A stack of four layers of electrons and holes

Fermions with the Coulomb interaction fill parallel planes, each with density 1/(πr_s²) and a neutralizing background in that plane, with no tunnelling. In Hartree units, we bound the ground-state energy per particle, ε, for d = 15, 50 and 100.

Layer | Height z | Charge | r_s | Flavours | Principal masses
1 | 0 | −1 | 60 | 2 | 1, 4
2 | d | 1 | 30 | 6 | 5, 25
3 | 2d | −1 | 30 | 6 | 0.5
4 | 4d | −1 | 30 | 2 | 0.5, 2

Bounds on ε are rounded outwards (lower ones down, upper ones up). Gaps and the trial's gain come from the printed numbers.

A layer with ν flavours has kinetic energy at least t = 1/(ν m r_s²), and its Fermi sea has the exchange energy −8/(3π√ν r_s), with m the masses' geometric mean and exchange reduced by the ellipse. From above, each layer is independently a sea, a polarized sea or a crystal (a polarized determinant of Gaussians on a triangular lattice). Let x be its share of the particles.

Layer | Share x | t | Exchange | Best state | Kinetic | Potential
1 | 1/13 | 0.0000694 | −0.00971 | crystal | 0.000782 | −0.01766
2 | 4/13 | 0.0000166 | −0.0111 | crystal | 0.000961 | −0.03592
3 | 4/13 | 0.000370 | −0.0116 | crystal | 0.00445 | −0.03313
4 | 4/13 | 0.000556 | −0.0194 | crystal | 0.00329 | −0.03377
So Σxt = 0.00030 and ε ≤ −0.0302.

From below (Onsager, Lieb–Narnhofer), smear each charge of layer i, and its background, over a ball of radius Rᵢ, and let zᵢⱼ be the layers' distances. By Newton's theorem that can only lower repulsion, and leaves attraction alone if Rᵢ + Rⱼ ≤ zᵢⱼ. The smeared energy is positive, once the self-energies 3x/(5R) are added. A sheet's potential is −2πn|z|, so unsmearing the backgrounds costs xᵢ⟨|zᵢⱼ + h − h′| − zᵢⱼ⟩/r_s,j² for each ordered pair of layers, h and h′ being heights in their balls. Within a layer that's 18xR/(35r_s²). For hollow shells 3/5 and 18/35 become 1/2 and 2/3.

d = 15 | 1 | 2 | 3 | 4
R | 7.9 | 7.1 | 7.9 | 31.5
R/r_s | 0.13 | 0.24 | 0.26 | 1.1
self-energy | 0.00584 | 0.02600 | 0.02337 | 0.00586
own background | 0.00009 | 0.00125 | 0.00139 | 0.00554
Opposite charges about touch for 1–2 (7.9 + 7.1 ≤ 15) and 2–3 (7.1 + 7.9 ≤ 15). The overlap 3–4 (7.9 + 31.5 > 30) costs 0.00002. So ε ≥ 0.00030 − 0.06107 − 0.00827 − 0.00002, which certifies −0.0691.

d = 50 | 1 | 2 | 3 | 4
R | 26 | 24 | 26 | 32
R/r_s | 0.43 | 0.80 | 0.87 | 1.1
self-energy | 0.00178 | 0.00769 | 0.00710 | 0.00577
own background | 0.00029 | 0.00422 | 0.00457 | 0.00563
Opposite charges about touch for 1–2 (26 + 24 ≤ 50) and 2–3 (24 + 26 ≤ 50). No two layers' balls overlap. So ε ≥ 0.00030 − 0.02234 − 0.01471, which certifies −0.0368.

d = 100 | 1 | 2 | 3 | 4
R | 65 | 32 | 32 | 32
R/r_s | 1.1 | 1.1 | 1.1 | 1.1
self-energy | 0.00071 | 0.00577 | 0.00577 | 0.00577
own background | 0.00071 | 0.00563 | 0.00563 | 0.00563
No two layers' balls overlap. So ε ≥ 0.00030 − 0.01802 − 0.01760, which certifies −0.0354.

ε ≥ | d = 15 | d = 50 | d = 100
equal shells | −0.0717 (R = 7.5) | −0.0372 (R = 25) | −0.0371 (R = 27)
unequal shells | −0.0612 | −0.0372 | −0.0368
unequal balls | −0.0691 | −0.0368 | −0.0354
best gap/0.0305, the trial's gain over Σxt | 102% | 22% | 17%